Slicing a planar region

(a) A particle is confined by hard walls to |x| < 1 and |y| < w/2, where w = 1/4 + x/8 − x²/8. Enclose the lowest eigenvalue E₀ of −∇².
(b) As in (a), with w = 1/3 + x/6 − x²/6.
(c) As in (a), with w = 1 + x/2 − x²/2.

Bounds are rounded outwards (lower ones down, upper ones up), and the constants 5.78 and 49/5 are rounded down. Gaps and percentages come from the rounded numbers as printed.

(a) As
  9/32 − w = 1/32 − x/8 + x²/8 = (1/8)(x − 1/2)² ≥ 0
the region fits in a rectangle, and E₀ ≥ π²(1/4 + 1024/81) = 4177π²/324 > 127.2. The region's area is 1/2 − 1/12 = 5/12, so by Faber–Krahn, with the unit disc's level above 5.78, E₀ ≥ 5.78π/(5/12) = 1734π/125 > 43.5.

Each vertical slice costs at least π²/w², and π² > 49/5. So for any f(x) > 0, E₀ ≥ inf U with U = 49/(5w²) − f″/f.

f = (1 − x)(1 + x)⁴ has −f″/f = −4(5x − 1)/((1 + x)²(x − 1)), and
  (1 − x)(2 − x)²(1 + x)²(U − 128) = 496/5 − 2656x/5 + 812x² − 108x³ − 384x⁴ + 128x⁵ = (x − 2/5)²[(1 − x)[(1 + x)(1408/5 − 128x) + 5644/25] + 336/125] + 64(x − 13/25)² + 896/3125 ≥ 0
so E₀ ≥ 128.

f = e^(21x/4 − 21x²/4) has −f″/f = −273/16 + 441x/4 − 441x²/4, and
  (2 − x)²(1 + x)²(U − 537/4) = 439/20 − 657x/4 + 7263x²/16 − 3753x³/8 − 657x⁴/16 + 1323x⁵/4 − 441x⁶/4 = (x − 2/3)²[(x − 1/3)²[(1 + x)(441/2 − 441x/4) + 1891/16] + 7015/816] + (2875/272)(x − 82/225)² ≥ 0
so E₀ ≥ 537/4 > 134.2.

The state g(x)√(2/w) cos(πy/w) has the energy ∫[g′² + π²g²/w² + (π²/12 + 1/4)g²w′²/w²] and the squared norm ∫g², if g(±1) = 0. For g = 4(1 + x)⁴(1 − x)w = 1 + 7x/2 + 3x² − 5x³/2 − 5x⁴ − 3x⁵/2 + x⁶ + x⁷/2,
  ∫g′² = 49/2 − 11 − 189/2 + 174 − 105/2 − 3 + 49/26 = 512/13
  ∫g²/w² = 32 + 416/3 − 448/5 − 64 + 416/9 + 32/11 = 32768/495
  ∫g²w′²/w² = 1/2 − 7/6 + 3/5 + 3 − 25/6 + 29/22 + 2/13 = 512/2145
  ∫g² = 2 + 73/6 − 37/5 − 129/14 + 28/3 − 41/22 − 1/13 + 1/30 = 74752/15015
so E₀ ≤ [512/13 + 128/2145 + π²(32768/495 + 128/6435)]/(74752/15015) < 139.2.

So 134.2 ≤ E₀ ≤ 139.2, a gap of 3.7% of E₀ itself. Numerically (uncertified) E₀ ≈ 136.93. On the same scale the lower bounds 127.2, 43.5, 128.0 and 134.2 miss it by 7.1%, 68%, 6.5% and 2.0%, and the upper by 1.7%.

(b) As
  3/8 − w = 1/24 − x/6 + x²/6 = (1/6)(x − 1/2)² ≥ 0
the region fits in a rectangle, and E₀ ≥ π²(1/4 + 64/9) = 265π²/36 > 72.6. The region's area is 2/3 − 1/9 = 5/9, so by Faber–Krahn, with the unit disc's level above 5.78, E₀ ≥ 5.78π/(5/9) = 2601π/250 > 32.6.

f = (1 − x)(1 + x)³ has −f″/f = −12x/((1 + x)²(x − 1)), and
  (1 − x)(2 − x)²(1 + x)²(U − 74) = 284/5 − 1524x/5 + 470x² − 62x³ − 222x⁴ + 74x⁵ = (x − 2/5)²[(1 − x)[(1 + x)(814/5 − 74x) + 3252/25] + 3988/125] + 8(x − 77/100)² + 571/6250 ≥ 0
so E₀ ≥ 74.

f = e^(4x − 4x²) has −f″/f = −8 + 64x − 64x², and
  (2 − x)²(1 + x)²(U − 232/3) = 172/15 − 256x/3 + 256x² − 832x³/3 − 64x⁴/3 + 192x⁵ − 64x⁶ = (x − 2/3)²(x − 1/3)²[(1 + x)(128 − 64x) + 640/9] + 5956/3645 ≥ 0
so E₀ ≥ 232/3 > 77.3.

For g = 3(1 + x)⁵(1 − x)²w = 1 + 7x/2 + 2x² − 6x³ − 8x⁴ + x⁵ + 6x⁶ + 2x⁷ − x⁸ − x⁹/2,
  ∫g′² = 49/2 − 220/3 + 206/5 + 2460/7 − 1919/3 + 4220/11 − 850/13 − 124/15 + 81/34 = 4210688/255255
  ∫g²/w² = 18 + 66 − 702/5 + 486/7 + 54 − 702/11 + 198/13 + 6/5 = 98304/5005
  ∫g²w′²/w² = 1/2 − 3/2 + 21/10 + 23/14 − 17/2 + 221/22 − 129/26 + 7/10 + 2/17 = 12288/85085
  ∫g² = 2 + 65/6 − 108/5 + 46/7 + 176/9 − 23 + 124/13 − 6/5 − 2/17 + 1/38 = 3448832/1322685
so E₀ ≤ [4210688/255255 + 3072/85085 + π²(98304/5005 + 1024/85085)]/(3448832/1322685) < 80.8.

So 77.3 ≤ E₀ ≤ 80.8, a gap of 4.4% of E₀ itself. Numerically (uncertified) E₀ ≈ 80.10. On the same scale the lower bounds 72.6, 32.6, 74.0 and 77.3 miss it by 9.4%, 59%, 7.6% and 3.5%, and the upper by 0.87%.

(c) As
  9/8 − w = 1/8 − x/2 + x²/2 = (1/2)(x − 1/2)² ≥ 0
the region fits in a rectangle, and E₀ ≥ π²(1/4 + 64/81) = 337π²/324 > 10.26. The region's area is 2 − 1/3 = 5/3, so by Faber–Krahn, with the unit disc's level above 5.78, E₀ ≥ 5.78π/(5/3) = 867π/250 > 10.89.

f = e^(3x/2 − 3x²/2) has −f″/f = 3/4 + 9x − 9x², and
  (2 − x)²(1 + x)²(U − 31/3) = 13/15 − 7x/3 + 115x²/4 − 263x³/6 − 7x⁴/12 + 27x⁵ − 9x⁶ = (245/156)(x − 26/35)² + x²(1 − x)²[(1 + x)(18 − 9x) + 101/12] + 119x²/156 ≥ 0
so E₀ ≥ 31/3 > 10.33.

f = (1 − x)(1 + x)² has −f″/f = −2(1 + 3x)/((1 + x)²(x − 1)), and
  (1 − x)(2 − x)²(1 + x)²(U − 11) = 16/5 − 116x/5 + 55x² − 5x³ − 33x⁴ + 11x⁵ = (x − 1/4)²[(1 + x)(1 − x)(55/2 − 11x) + (37/2 − 135x/16)] + (x + 1/2)² + (3/40 + 19x/1280) ≥ 0
so E₀ ≥ 11.

For g = (1 + x)²(1 − x)w = 1 + 3x/2 − x² − 2x³ + x⁵/2,
  ∫g′² = 9/2 − 28/3 + 87/5 − 60/7 + 25/18 = 1696/315
  ∫g²/w² = 2 − 2/3 − 2/5 + 2/7 = 128/105
  ∫g²w′²/w² = 1/2 − 5/6 + 11/10 − 11/14 + 2/9 = 64/315
  ∫g² = 2 + 1/6 − 2 + 11/7 − 4/9 + 1/22 = 928/693
so E₀ ≤ [1696/315 + 16/315 + π²(128/105 + 16/945)]/(928/693) < 13.17.

So 11.00 ≤ E₀ ≤ 13.17, a gap of 17% of E₀ itself. Numerically (uncertified) E₀ ≈ 13.050. On the same scale the lower bounds 10.26, 10.89, 10.33 and 11.00 miss it by 21%, 17%, 21% and 16%, and the upper by 0.92%.